A random-field ferromagnet on the honeycomb lattice, repeating every 18 sites

The infinite honeycomb lattice consists of the integer points (x, y) with x − y not divisible by 3, with metric R² = x² + xy + y². Spins σ = ±1 have H = −Σ J σσ′ − Σ η σ, with bonds on the pairs at R² = 1. The couplings have periods (3,3) and (−3,6). A cell's sites are a (1,0), b (0,1), c (2,1), d (0,2), e (1,2), f (3,2), g (−1,3), h (1,3), i (2,3), j (−1,4), k (0,4), l (2,4), m (−2,5), n (0,5), o (1,5), p (−1,6), q (1,6), r (0,7). Two letters name a bond, which may cross into the next cell. Unless listed, J = 1 and η = 0.

Sample 1: η = −1 on n, o, q; η = −2 on a, f, r; η = −3 on d; η = 3 on g, i.
Sample 2: η = −1 on m; η = 1 on f; η = 2 on k; η = −3 on a, i, r; η = 3 on b, j.
Sample 3: η = 1 on c; η = −2 on j, m; η = 2 on e; η = −3 on k, r.
Sample 4: η = −1 on f, g, k, l; η = 1 on b, j, o; η = −2 on e, h, p; η = 2 on i; η = −3 on d, q; η = 3 on c, m.

Bound each sample's ground-state energy per cell, E₀, over all configurations of the infinite lattice.

Per cell, E = −S + 2W, where S is the sum of the strengths |J| and |η|, and W is that sum over the broken (positive) terms. A path of bonds between opposite fields, written [a…b], must break a bond or an end's field. If such paths are weighted so that those through each term add to at most its strength, their total weight is at most W. Those tried here repeat no letter and have at most 6 terms.

Sample 1 has S = 45. Its shortest candidates have 3 terms ([dg], [fi], [gq]), and the best weights give W ≥ 3. Breaking dg, fi, gq in every cell would pay for these, but gives [ilo] no break. Allowing up to 4, 5 terms (7, 21 candidates) gives 4, 6.
The certificate puts weight 1 on [dg], [fi], [gq], [ilo], [dehi], [gjkn]. So E₀ ≥ −45 + 2·6 = −33.
Setting σ = +1 only on g breaks dg, gj, gq, i (a single letter is a field), so W = 6 and E₀ = −33. The shortest paths proved 50% of W. A ground state can break terms with spare strength only at zero density, and here these are ab, am, ap, bd, bl, ce, cp, cr, fm, fr, hk, jm, no, np, oq, qr, a, d, f, r.

Sample 2 has S = 46. Its shortest candidates have 3 terms ([ab], [fi], [fm], [fr], [jm]), and the best weights give W ≥ 3. Breaking ab, jm, f in every cell would pay for these, but gives [bli] no break. Allowing up to 4, 5, 6 terms (11, 17, 41 candidates) gives 5, 7, 8.
The certificate puts weight 1 on [ab], [fi], [jm], [bli], [ihk], [apnk], [jgqr], [bdecr]. So E₀ ≥ −46 + 2·8 = −30.
Setting σ = +1 only on j, k breaks gj, hk, jm, kn, b, f, so W = 8 and E₀ = −30. The shortest paths proved 38% of W. Strength is spare on am, cp, dg, eh, fm, fr, jk, lo, no, oq, a, j, r.

Sample 3 has S = 40. Its shortest candidate has 3 terms ([cr]), and the best weights give W ≥ 1. Breaking cr in every cell would pay for it, but gives [ehk] no break. Allowing up to 4, 5 terms (3, 9 candidates) gives 2, 3.
The certificate puts weight 1 on [cr], [ehk], [edgj]. So E₀ ≥ −40 + 2·3 = −34.
Setting σ = −1 on the whole cell breaks c, e, so W = 3 and E₀ = −34. The shortest paths proved 33% of W.

Sample 4 has S = 54. Its shortest candidates have 3 terms ([bd], [bl], [ce], [cp], [fi], [fm], [gj], [hi], [il], [jk], [lo], [oq]), and the best weights give W ≥ 8. Breaking bd, ce, cp, hi, f, j, l, o in every cell would pay for these, but gives [bap] no break. Allowing up to 4 terms (31 candidates) gives 11.
The certificate puts weight 1 on [bd], [cp], [ce], [fm], [hi], [il], [jk], [oq], [crq], [gjm], [map]. So E₀ ≥ −54 + 2·11 = −32.
Setting σ = +1 only on j, m breaks am, fm, gj, jk, b, c, i, o, so W = 11 and E₀ = −32. The shortest paths proved 73% of W. Strength is spare on ab, bl, de, dg, eh, fi, fr, gq, hk, kn, lo, no, np, d, e, h, q.

All this took 0.09 s.